Temple and Schur bounds for Mn₅ as a square pyramid

Sites 1, 2, 3, 4 are Mn³⁺ (s = 2); site 5 is Mn⁴⁺ (s = 3/2). H = Σ J Sᵢ·Sⱼ over 8 bonds (model values, cm⁻¹):
J = −12 on 3–5
J = −10 on 1–5, 2–5, 4–5
J = 4 on 1–2, 1–4, 2–3, 3–4
Bound E(S), the lowest energy of total spin S, and find the ground state's spin.

Bounds are rounded outwards (lower ones down, upper ones up), and the squared elements w and the terms of Schur's sum are rounded up. Errors and differences come from the printed numbers.

With S(…) summing spins, H is H₀ = 4 S(1,3)·S(2,4) − 10 S(1,2,3,4)·S₅ plus V = −2 S₃·S₅. If S(1,3), S(2,4) and S(1,2,3,4) have spins a, b and c, H₀ has Kambe's levels ε = −2 a(a+1) − 2 b(b+1) + 7 c(c+1) − 5 S(S+1) + 18.75. Also −2 S₃·S₅ ≥ −2×2×(3/2) = −6.

By Weyl, a sector's nth level is at least its nth ε − 6; ρ is this bound for n = 2. Its first Kambe state has ⟨H⟩ = η ≥ E, where each bond of V adds J × projection factors × the dot product of the groups it joins. V's squared elements w to other states follow from 6j symbols, and only nonzero ones are listed. Temple gives E ≥ η − Σw/(ρ − η) if η < ρ. The Schur complement gives E ≥ L if L < ρ and Σ w/(ε − 6 − L) ≤ η − L.

S = 9/2, 48 multiplets: (a, b, c) = (4, 4, 3) at ε = −101, (3, 4, 3) at −85, (4, 3, 3) at −85, (2, 4, 3) at −73, …
  η = −101 − 2×(1/4)×(9/2) = −103.25, and ρ = −91.
  To (3, 4, 3) at −85: w = 2²×405/448 < 3.6161
  To (4, 4, 4) at −45: w = 2²×715/192 < 14.896
  To (3, 4, 4) at −29: w = 2²×275/1344 < 0.81846
  Temple: E ≥ −103.25 − 19.33056/12.25 ≥ −104.829.
  Schur: L = −103.826 works, as 3.6161/12.826 + 14.896/52.826 + 0.81846/68.826 ≤ 0.28194 + 0.28199 + 0.0119 = 0.57583 ≤ 0.576.

S = 11/2, 34 multiplets: (a, b, c) = (4, 4, 4) at ε = −100, (3, 4, 4) at −84, (4, 3, 4) at −84, (2, 4, 4) at −72, …
  η = −100 − 2×(1/4)×6 = −103, and ρ = −90.
  To (3, 4, 4) at −84: w = 2²×117/140 < 3.343
  To (4, 4, 5) at −30: w = 2²×273/88 < 12.41
  To (3, 4, 5) at −14: w = 2²×351/3080 < 0.4559
  Temple: E ≥ −103 − 16.2089/13 ≥ −104.247.
  Schur: L = −103.439 works, as 3.343/13.439 + 12.41/67.439 + 0.4559/83.439 ≤ 0.2488 + 0.1841 + 0.0055 = 0.4384 ≤ 0.439.

S = 7/2, 58 multiplets: (a, b, c) = (4, 4, 2) at ε = −98, (3, 4, 2) at −82, (4, 3, 2) at −82, (2, 4, 2) at −70, …
  η = −98 − 2×(1/4)×3 = −99.5, and ρ = −88.
  To (3, 4, 2) at −82: w = 2²×99/112 < 3.536
  To (4, 4, 3) at −56: w = 2²×243/56 < 17.36
  To (3, 4, 3) at −40: w = 2²×135/392 < 1.378
  Temple: E ≥ −99.5 − 22.274/11.5 ≥ −101.437.
  Schur: L = −100.268 works, as 3.536/12.268 + 17.36/38.268 + 1.378/54.268 ≤ 0.2883 + 0.4537 + 0.0254 = 0.7674 ≤ 0.768.

Diagonalization certifies −103.7035 ≤ E(9/2) ≤ −103.7034. Errors from that upper end, relative to η − E ≈ −103.25 + 103.7034 = 0.4534, with Schur and Ritz keeping the lowest Kambe states exactly:
  Weyl: ≥ −107 (727%)
  Temple: ≥ −104.829 (248%)
  1 state: ≥ −103.826 (27%), ≤ −103.25 (100%)
  3 states: ≥ −103.731 (6.1%), ≤ −103.454 (55%)
  5 states: ≥ −103.730 (5.9%), ≤ −103.456 (55%)
  10 states: ≥ −103.730 (5.9%), ≤ −103.456 (55%)
  16 states: ≥ −103.7053 (0.42%), ≤ −103.683 (4.5%)
Second-order perturbation theory, −103.25 − 3.6161/16 − 14.896/56 − 0.81846/72 ≈ −103.753, is too low by 11% of η − E.

For other spins Weyl gives E(13/2) ≥ −101 from (4, 4, 5), E(5/2) ≥ −97 from (4, 4, 1), E(15/2) ≥ −92 from (4, 4, 6), and no less for the rest. So S = 9/2 is lowest, by between −103.439 + 103.7034 = 0.2644 and −103 + 103.7035 = 0.7035 cm⁻¹.